Bounds on the spin states of a ligand-bridged chain of ions of spin 1/2, 1 and 1/2, with an extra electron

The cluster has six orbitals and nine electrons, with model parameters in eV:
- ions A and C: orbital d₁ at ε = −3; U = 8
- ligands L and M: orbital p at ε = −4; U = 4
- ion B: orbitals d₁ and d₂ at ε = −9; U = 8, J = 1
Each atom has Σ εᵢnᵢ + U Σ nᵢ↑nᵢ↓, plus Kanamori's (U − 5J/2)nᵢnⱼ − 2J Sᵢ·Sⱼ + J(c†ᵢ↑c†ᵢ↓cⱼ↓cⱼ↑ + h.c.) for each pair of its orbitals. The hopping −t Σσ (c†ᵢσ cⱼσ + h.c.) has t = 0.6 for A(d₁)–L(p), B(d₁)–L(p), B(d₁)–M(p) and C(d₁)–M(p).

E(S) is this finite model's lowest energy with total spin S, measured from −22 eV, the rounded minimum without hopping. Which spin is lowest, and how much of the Hilbert space does a proof need?

Bounds are rounded outwards (lower ones down, upper ones up, after a tiny safety margin that can shift even round values). Unless stated otherwise, differences and percentages come from the printed numbers, and those marked ≤ are rounded up.

Write n(s) for an atom with n electrons and spin s. The atomic multiplets used below are
- A and C: 0(0) at 0; 1(1/2) at −3; 2(0) at 2
- L and M: 0(0) at 0; 1(1/2) at −4; 2(0) at −4
- B: 1(1/2) at −9; 2(1) at −13; 2(0) at −11; 3(1/2) at −8

Sort the states of spin S into classes by the multiplet on each atom, merging classes that differ by a symmetry of the bond pattern. If a state's parts have lengths xₖ, then ⟨H⟩ ≥ Σ fₖxₖ² − 2Σ τₖₗxₖxₗ, where fₖ is class k's atomic energy and τₖₗ, for l < k, is the norm of the hopping between two classes. So this comparison matrix's lowest eigenvalue bounds E(S) from below. H also conserves the parity of the electron count in each of {A(d₁), L(p), B(d₁), M(p), C(d₁)} and B(d₂), so each parity sector can have its own matrix, and E(S) is at least the least of their bounds. Numerically a lowest state lies in (even, odd) for S = 1/2 and 3/2. There the matrix has 11 classes for S = 1/2 and six classes for S = 3/2.

class | A L B M C | f | τ to earlier rows, S = 1/2 | τ to earlier rows, S = 3/2 | x² at the bound, S = 3/2 | true weight
1 | 1(1/2) 2(0) 3(1/2) 2(0) 1(1/2) | 0 | – | – | 0.316 | 0.316
2 | 2(0) 2(0) 2(1) 2(0) 1(1/2) | 0 | – | – | 0.632 | 0.632
3 | 2(0) 2(0) 2(0) 2(0) 1(1/2) | 2 | – | no such state | – | –
4 | 2(0) 1(1/2) 3(1/2) 2(0) 1(1/2) | 5 | 0.849 to 1, 0.600 to 2, 0.600 to 3 | 0.849 to 1, 0.600 to 2 | 0.034 | 0.034
5 | 2(0) 2(0) 2(1) 1(1/2) 2(0) | 5 | 0.600 to 2 | 0.600 to 2 | 0.009 | 0.009
6 | 2(0) 2(0) 3(1/2) 1(1/2) 1(1/2) | 5 | 0.600 to 2, 0.600 to 3 | 0.600 to 2 | 0.008 | 0.008
7 | 2(0) 2(0) 2(0) 1(1/2) 2(0) | 7 | 0.600 to 3 | no such state | – | –
8 | 2(0) 2(0) 3(1/2) 2(0) 0(0) | 8 | 0.849 to 6 | no such state | – | –
9 | 2(0) 2(0) 1(1/2) 2(0) 2(0) | 9 | 1.04 to 5, 0.600 to 7 | no such state | – | –
10 | 2(0) 1(1/2) 3(1/2) 1(1/2) 2(0) | 10 | 0.849 to 4, 0.735 to 5, 0.735 to 7 | 0.849 to 4, 0.849 to 5 | 0.0005 | 0.0005
11 | 2(0) 2(0) 3(1/2) 0(0) 2(0) | 14 | 0.735 to 5, 0.849 to 6, 0.424 to 7 | no such state | – | –

With their entries unrounded, the matrices' lowest eigenvalues are at least −0.29485 and −0.27839. Next, keep all states below a cut in f. Alone they give an upper bound. Keeping their coupling to the rest, whose own block is replaced by floors from its comparison matrix, gives a lower bound. For S = 3/2 the cuts keep 4, 4, 14, 14 and 20 of 20 states. The last row is a verified diagonalization, and the others took 0.2 s in all.

method | E(1/2) | E(3/2)
classes by charge alone | ≥ −0.4350 | ≥ −0.3084
classes by multiplet | ≥ −0.3345 | ≥ −0.3084
classes by multiplet and parity | ≥ −0.2949 | ≥ −0.2784
cut at 1 eV | [−0.295, 0.001] | [−0.279, 0.001]
cut at 3 eV | [−0.295, 0.001] | [−0.279, 0.001]
cut at 6 eV | [−0.2697, −0.2618] | [−0.2784, −0.2730]
cut at 10 eV | [−0.2696, −0.2635] | [−0.2784, −0.2730]
cut at 16 eV | [−0.2696, −0.2695] | [−0.2784, −0.2783]
all states | [−0.26951, −0.26950] | [−0.27839, −0.27838]

For S = 3/2 the multiplet bound in the sector shown is tight to 10⁻⁶ eV before rounding. The ground state is a quartet, and the doublet is 8.87 to 8.89 meV higher. Given its upper bound, the rows down to the cut at 6 eV already exclude the other spin shown. Comparing the bounds by multiplet and parity with each other would wrongly favour S = 1/2.

With every hopping scaled, the bound by multiplet and parity and a numerical eigenvector give these brackets.

factor | E(1/2) | E(3/2) | width/|E(3/2)|
0.25 | [−0.01804, −0.01717] | [−0.01796, −0.01795] | ≤0.06%
0.5 | [−0.0725, −0.0684] | [−0.07137, −0.07136] | ≤0.02%
1.5 | [−0.675, −0.592] | [−0.60326, −0.60325] | ≤0.01%
2 | [−1.205, −1.025] | [−1.02424, −1.02423] | ≤0.01%